The mixture A₃B in a three-dimensional trap, with Gaussian forces

Three bosons A of mass 4 and one particle B of mass 1 move in ℝ³, each with p²/2m + ½mx² (ħ = ω = 1). A pair at distance r has V = exp(−r²) for AA and V = −4 exp(−r²) for AB. E is the ground-state energy.

Bounds, including those on the pairs' levels, are rounded outwards (lower ones down, upper ones up). The gap and percentages come from the printed numbers.

The total mass is 12 + 1 = 13. Post's identity makes H − 3/2 a sum of pair terms ½wp² + ½kr² + V, with k = mm′/13 and w = (m + m′)²/(13mm′). Bazley's projection certifies their levels.
pair | number | k | w | √(wk) | first order | level ≥
AA | 3 | 16/13 | 4/13 | 0.6154 | 0.9231 + 0.5443 | 1.4204
AB | 3 | 4/13 | 25/52 | 0.3846 | 0.5769 − 1.1852 | −1.4524
So E ≥ 1.5 + 3 × 1.4204 − 3 × 1.4524 = 1.4040.

The internal kinetic energy of A₃ can be reshared, since any normalized mix of pᵢ − P/N, pⱼ − P′/N′ and two species' relative momentum is conjugate to r, with P and P′ their total momenta. A share s from N bosons of total mass M gives like pairs w = 4s/M, and n unlike pairs √w = Σ√(s(N − 1)²/Mn) + √((M + M′)²/13MM′n). A gives 0.31 (was 12/13) to AA and 0.69 (was 1/13) to AB (0.34 s to optimize).
pair | w, rounded down | √(wk) | first order | level ≥
AA | 0.31 × 1/3 ≥ 0.10333 | 0.3566 | 0.5349 + 0.6827 | 1.1535
AB | [√(0.69 × 1/9) + √(13/36)]² ≥ 0.77055 | 0.4869 | 0.7304 − 0.9638 | −0.9310
Now E ≥ 1.5 + 3 × 1.1535 − 3 × 0.9310 = 2.1675.

From above take exp(−½Σar²), with a = 1.1 for AA and 1 for AB. A pair has ⟨r²⟩ = (3/2)R and ⟨exp(−r²)⟩ = (1 + R)^(−3/2), where R is its resistance in a network of conductances a. Modes within A have stiffness 3 × 1.1 + 1 × 1 = 4.3. Energies are rounded up.
pair | R | (3/4)a(1/m + 1/m′) | (3/4)kR | ⟨V⟩ | all such pairs
AA | 2/4.3 ≈ 0.4651 | 0.4125 | 0.4294 | 0.5639 | 4.2174
AB | (2/3)/4.3 + 1/3.000 ≈ 0.4884 | 0.9375 | 0.1128 | −2.2028 | −3.4575
With the centre of mass, E ≤ 2.2599.

So 2.1675 ≤ E ≤ 2.2599. The gap 0.0924 is 1.1% of the trial state's Σ|⟨V⟩| = 8.30, and resharing closed 89% of Post's. Gaussians of the unrounded widths overshoot the reshared levels by totals of 0.0193 for AA and 0.0730 for AB, leaving 0.0001 for the trial state's extra kinetic energy and rounding. Attraction wins, as E is below the free 6. Without the trap this state has internal energy −0.866 or less, so some of the atoms bind by themselves.

Changing only AB gives:
V for AB | A's share to AB | Post | reshared | upper
4 exp(−r²) | 0.08 | 9.106 | 9.106 | 9.734
−2 exp(−r²) | 0.43 | 4.962 | 5.220 | 5.290
−8 exp(−r²) | 0.91 | −7.011 | −5.184 | −5.092